A moment bootstrap for the infinite-U Hubbard model on the triangular lattice at n = 1/3

Spin-½ electrons move on an infinite two-dimensional lattice, and the operators c are projected so that no site is doubly occupied. The bond vectors, in the lattice basis, are (1,0), (0,1), (1,1). Each site has six bonds.

  H = −Σ_bonds t T_ij,

with T_ij = Σ_σ (c†_iσ c_jσ + h.c.) and n_i = n_i↑ + n_i↓. Here t = −1. There are n = 1/3 electrons per site, and e is the ground-state energy per site. Which families of operators raise the lower bound on e most?

Bounds on e are rounded outwards (lower ones down, upper ones up), and a tiny safety margin can shift even round values. Gaps and percentages come from the rounded bounds.

For any operators O_a, the matrix ⟨O_a† O_b⟩ is positive semidefinite. The expectation values (moments) of a ground state averaged over the symmetries of H obey this. So the least energy of all symmetric moments that do, and that have the given density, is a lower bound, which a sum of squares certifies. Sites are named by position, so 10 is the site at (1,0). The equation of motion
  [c↑(11), H] = [c↑(00) + c↑(01) + c↑(10) + c↑(12) + c↑(21) + c↑(22)] − 0.5 n(11) [c↑(00) + c↑(01) + c↑(10) + c↑(12) + c↑(21) + c↑(22)] + (S(11)·σ [c(00) + c(01) + c(10) + c(12) + c(21) + c(22)])↑
suggests which O to try, with S_i the spin at i and σ the Pauli matrices.

Positive density matrices on single bonds, kept throughout, give e ≥ −2.0001. At that optimum the amplitudes g = ⟨c†_i↑ c_j↑⟩ around a site have Σg² = 6 × 0.167² ≈ 0.167, above Pauli's limit ⟨n↑⟩(1 − ⟨n↑⟩) = 0.167 × 0.833 ≈ 0.139. Operators are taken from windows: those of radius 0 to 2, counted in bonds, around the sites 00 01 02 11 12 hold 5, 16 and 33 sites. Taking as O every c_i and c†_i in the largest window gives −0.8749. That optimum has Σg² = 6 × 0.073² ≈ 0.032. The site is empty, spin up or spin down with probabilities 0.667, 0.1665 and 0.1665, and Cauchy–Schwarz limits Σg² to 0.667 × 0.1665 ≈ 0.111. With windows of radius 0, 1 and 2 this bound is −1.0001, −0.9127 and −0.8749.

Upper bounds come from trial states. Uncorrelated sites, filled at random, have energy 0. A Fermi sea with one fixed spin direction on each site (a net spin of 0.17 per site) gives e ≤ −0.7653. Separate strips holding 5/6 of the bonds, in matrix-product states of bond dimension 50, give e ≤ −0.6838. A gap is the distance from a lower bound to −0.7653, relative to the energy 0.7653 gained over the uncorrelated sites.

Each round now tries every remaining family and keeps the best. One-site operators fill the window of radius 2, and the others that of radius 1, which has 34 bonds. Here a pair i, j is a bond; l is two bonds from i; ñ_i = n_i − 2/3. Adjoints and all spin components are included. The 5-site ρ is the density matrix of the sites 00 01 02 11 12. Trials above a size limit were skipped. Each entry is the rise of the rounded lower bound, in percent of the distance 0.1096 from −0.8749 to the upper bound, and 0 stands for anything under 0.05.
family | new moments at first | round 1 | round 2 | round 3 | round 4
{n_i, S_i, c†_i c_j} | 173 | 0 | 0.7 | 1.8 | 0.1
c_i c_j | 54 | 0 | 0 | 0 | 0.1
ñ_i c_j | 126 | 5.9 | 3.6 | 2.9 | kept
S_i c_j | 205 | 13.6 | 22.7 | kept | kept
S_i S_j | 76 | 0 | 0 | 0 | 0
ñ_i ñ_j | 29 | 0 | 0 | 0 | 0
c_i c_l | 119 | 0 | 0 | 0 | 0
ñ_i c_l | 250 | 6.2 | 2.6 | not tried | not tried
S_i c_l | 420 | 14.3 | kept | kept | kept
S_i S_l | 154 | 0 | 0 | 0 | 0
5-site ρ | 263 | 0 | 1.3 | 1.5 | 0.9
Once S_i c_l is in, the gain from 5-site ρ grows from 0% to 1.3%.

In the ladder each row adds to those above it. The last columns are some uncertified means at one optimum. Sums and limits use their unrounded values.
added | moments | largest matrix | seconds for this solve alone | lower bound | gap | T_ij | S_i·S_j | Σg² | its Cauchy–Schwarz limit
bonds only | 4 | 2 | <0.1 | −2.0001 | 161% | −0.667 | 0.000 | 0.167 | 0.111
c_i | 18 | 33 | <0.1 | −0.8749 | 14% | −0.292 | −0.012 | 0.032 | 0.111
S_i c_l | 438 | 119 | 1 | −0.8592 | 12% | −0.286 | −0.092 | 0.031 | 0.111
S_i c_j | 954 | 187 | 10 | −0.8343 | 9.0% | −0.278 | 0.007 | 0.029 | 0.111
ñ_i c_j | 1380 | 255 | 20 | −0.8311 | 8.6% | −0.277 | 0.011 | 0.029 | 0.111
5-site ρ | 1558 | 255 | 27 | −0.8301 | 8.5% | −0.277 | 0.012 | 0.029 | 0.111

From the bound −0.8301 after round 4, leaving out c_i costs 0.0615; S_i c_j costs 0.0220; S_i c_l costs 0.0136; ñ_i c_j costs 0.0026; 5-site ρ costs 0.0010.

Result: −0.8301 ≤ e ≤ −0.7653, a gap of 8.5%.